A copper complex with 10 nuclei, in a field

An electron spin 1/2 has H = 500 Sᶻ + Σ A S·I (model values, MHz) with 1 × ⁶³Cu (I = 3/2, A = 30), 2 × ¹H (I = 1/2, A = 20), 4 × ¹⁴N (I = 1, A = 8), 2 × ³⁵Cl (I = 3/2, A = 4) and 1 × ³⁵Cl (I = 3/2, A = −6). Bound the lowest energy E at M = Sᶻ + Σ Iᶻ = −13/2, 1/2 and 17/2.

Bounds are rounded outwards (lower ones down, upper ones up), and the pieces' minima and the coefficients in Hψ/ψ are rounded down. Gains and percentages come from the printed bounds.

A star of bonds has no sign problem, so by Perron–Frobenius each group's total spin K is maximal in the lowest state, K = (3/2, 1, 4, 3, 3/2). Give each a piece A S·K + βSᶻ − μm, with m = Sᶻ + Kᶻ. These sum to H − μM if Σβ = 500 + 4μ, and then E ≥ μM + the sum of their minima. Their lower Breit–Rabi levels are −A/4 − μm − ½√(A²(K+½)² + 2Aβm + β²), or AK/2 ± β/2 − μm in the stretched states m = ±(K+½). With μ = 0, β = (237, 135, 88, 40, 0) gives E ≥ −143.505 − 78.867 − 61.094 − 26.476 − 4.500 = −314.442 at every M.

Barta's bound is E ≥ min Hψ/ψ for any ψ > 0, with the off-diagonal elements made negative. View a group as 2K qubits with n up, and take ψ = Π zⁿ. To the diagonal energy, flip-flops add −Σ|A|z(2K − n)/2 with the electron up, and −Σ|A|n/(2z) with it down.

M = −13/2. The basis state Sᶻ = −1/2, Kᶻ = (3/2, 1, −4, −3, −3/2) gives E ≤ −(500 + 30×3/2 + 20×1 − 8×4 − 4×3 + 6×3/2)/2 = −265. With μ = −9.8 the minima are:
  A = 30, β = 272.85, at m = 1: −7.5 + 9.8 − ½√(60² + 16371 + 272.85²) ≥ −151.338
  A = 20, β = 155.09, at m = 1/2: −5 + 4.9 − ½√(30² + 3101.8 + 155.09²) ≥ −83.848
  A = 8, β = 44.27, at m = −9/2 (stretched): 16 − 22.135 − 44.1 ≥ −50.235
  A = 4, β = 5.28, at m = −7/2 (stretched): 6 − 2.64 − 34.3 ≥ −30.940
  A = −6, β = −16.69, at m = −2 (stretched): −4.5 + 8.345 − 19.6 ≥ −15.755
So E ≥ −151.338 − 83.848 − 50.235 − 30.940 − 15.755 + 63.7 = −268.416. With z = (6.9, 6.8, 0.54, 0.21, 1), Hψ/ψ is at least:
  electron up, Σn = 4: −275.3 + 118.5n₁ + 78n₂ + 6.16n₃ + 2.42n₄, least at (0, 0, 0, 1, 3): −272.88
  electron down, Σn = 5: −200 − 17.174n₁ − 11.471n₂ − 11.408n₃ − 11.524n₄, least at (3, 0, 0, 2, 0): −274.57
So E ≥ −274.57 by Barta. Diagonalizing 164 states certifies [−266.75671, −266.75670], with ⟨Kᶻ⟩ ≈ (1.49, 0.99, −3.99, −3.00, −1.50).

M = 1/2. The basis state Sᶻ = −1/2, Kᶻ = (3/2, 1, 3, −3, −3/2) gives E ≤ −(500 + 30×3/2 + 20×1 + 8×3 − 4×3 + 6×3/2)/2 = −293. With μ = −3.47 the minima are:
  A = 30, β = 217, at m = 1: −7.5 + 3.47 − ½√(60² + 13020 + 217²) ≥ −130.234
  A = 20, β = 124.12, at m = 1/2: −5 + 1.735 − ½√(30² + 2482.4 + 124.12²) ≥ −71.800
  A = 8, β = 128, at m = 5/2: −2 + 8.675 − ½√(36² + 5120 + 128²) ≥ −68.824
  A = 4, β = 25, at m = −7/2 (stretched): 6 − 12.5 − 12.145 ≥ −18.645
  A = −6, β = −8, at m = −2 (stretched): −4.5 + 4 − 6.94 ≥ −7.440
So E ≥ −130.234 − 71.800 − 68.824 − 18.645 − 7.440 − 1.735 = −298.678. With z = (5.7, 5.7, 6.2, 1, 1), Hψ/ψ is at least:
  electron up, Σn = 11: −389.9 + 100.5n₁ + 67n₂ + 28.8n₃ + 4n₄, least at (0, 0, 2, 6, 3): −308.3
  electron down, Σn = 12: −200 − 17.632n₁ − 11.755n₂ − 4.646n₃ − 4n₄, least at (3, 2, 7, 0, 0): −308.928
So E ≥ −308.928 by Barta. Diagonalizing 603 states certifies [−294.9739, −294.9738], with ⟨Kᶻ⟩ ≈ (1.49, 1.00, 3.00, −2.99, −1.50).

M = 17/2. The basis state Sᶻ = −1/2, Kᶻ = (3/2, 1, 4, 3, −1/2) gives E ≤ −(500 + 30×3/2 + 20×1 + 8×4 + 4×3 + 6×1/2)/2 = −306. With μ = 2.7 the minima are:
  A = 30, β = 221.8, at m = 1: −7.5 − 2.7 − ½√(60² + 13308 + 221.8²) ≥ −138.753
  A = 20, β = 127, at m = 1/2: −5 − 1.35 − ½√(30² + 2540 + 127²) ≥ −76.295
  A = 8, β = 81, at m = 7/2: −2 − 9.45 − ½√(36² + 4536 + 81²) ≥ −67.112
  A = 4, β = 37, at m = 5/2: −1 − 6.75 − ½√(14² + 740 + 37²) ≥ −31.756
  A = −6, β = 44, at m = −1: 1.5 + 2.7 − ½√(12² + 528 + 44²) ≥ −21.335
So E ≥ −138.753 − 76.295 − 67.112 − 31.756 − 21.335 + 22.95 = −312.301. With z = (12.59, 19.38, 49.95, 100.9, 68.94), Hψ/ψ is at least:
  electron up, Σn = 19: −4183.81 + 203.85n₁ + 203.8n₂ + 203.8n₃ + 203.8n₄ + 203.82n₅, least at (0, 2, 8, 6, 3): −311.55
  electron down, Σn = 20: −200 − 16.192n₁ − 10.516n₂ − 4.081n₃ − 2.02n₄ + 2.956n₅, least at (3, 2, 8, 6, 1): −311.42
So E ≥ −311.55 by Barta. Diagonalizing 49 states certifies [−307.75991, −307.75990], with ⟨Kᶻ⟩ ≈ (1.50, 1.00, 4.00, 3.00, −0.50).

Each bound's distance from the upper end of E's enclosure, relative to that end's gain below the basis state. The last two bounds optimize a log ψ that is quadratic in the n's:
M | gain | pieces | Barta | quadratic, lower | quadratic, upper
−13/2 | 1.7567 | 94% | 445% | −266.7578 (0.063%) | −266.75665 (<0.01%)
1/2 | 1.9738 | 188% | 707% | −295.47 (25%) | −294.9715 (0.12%)
17/2 | 1.7599 | 258% | 215% | −307.841 (4.6%) | −307.75990 (<0.01%)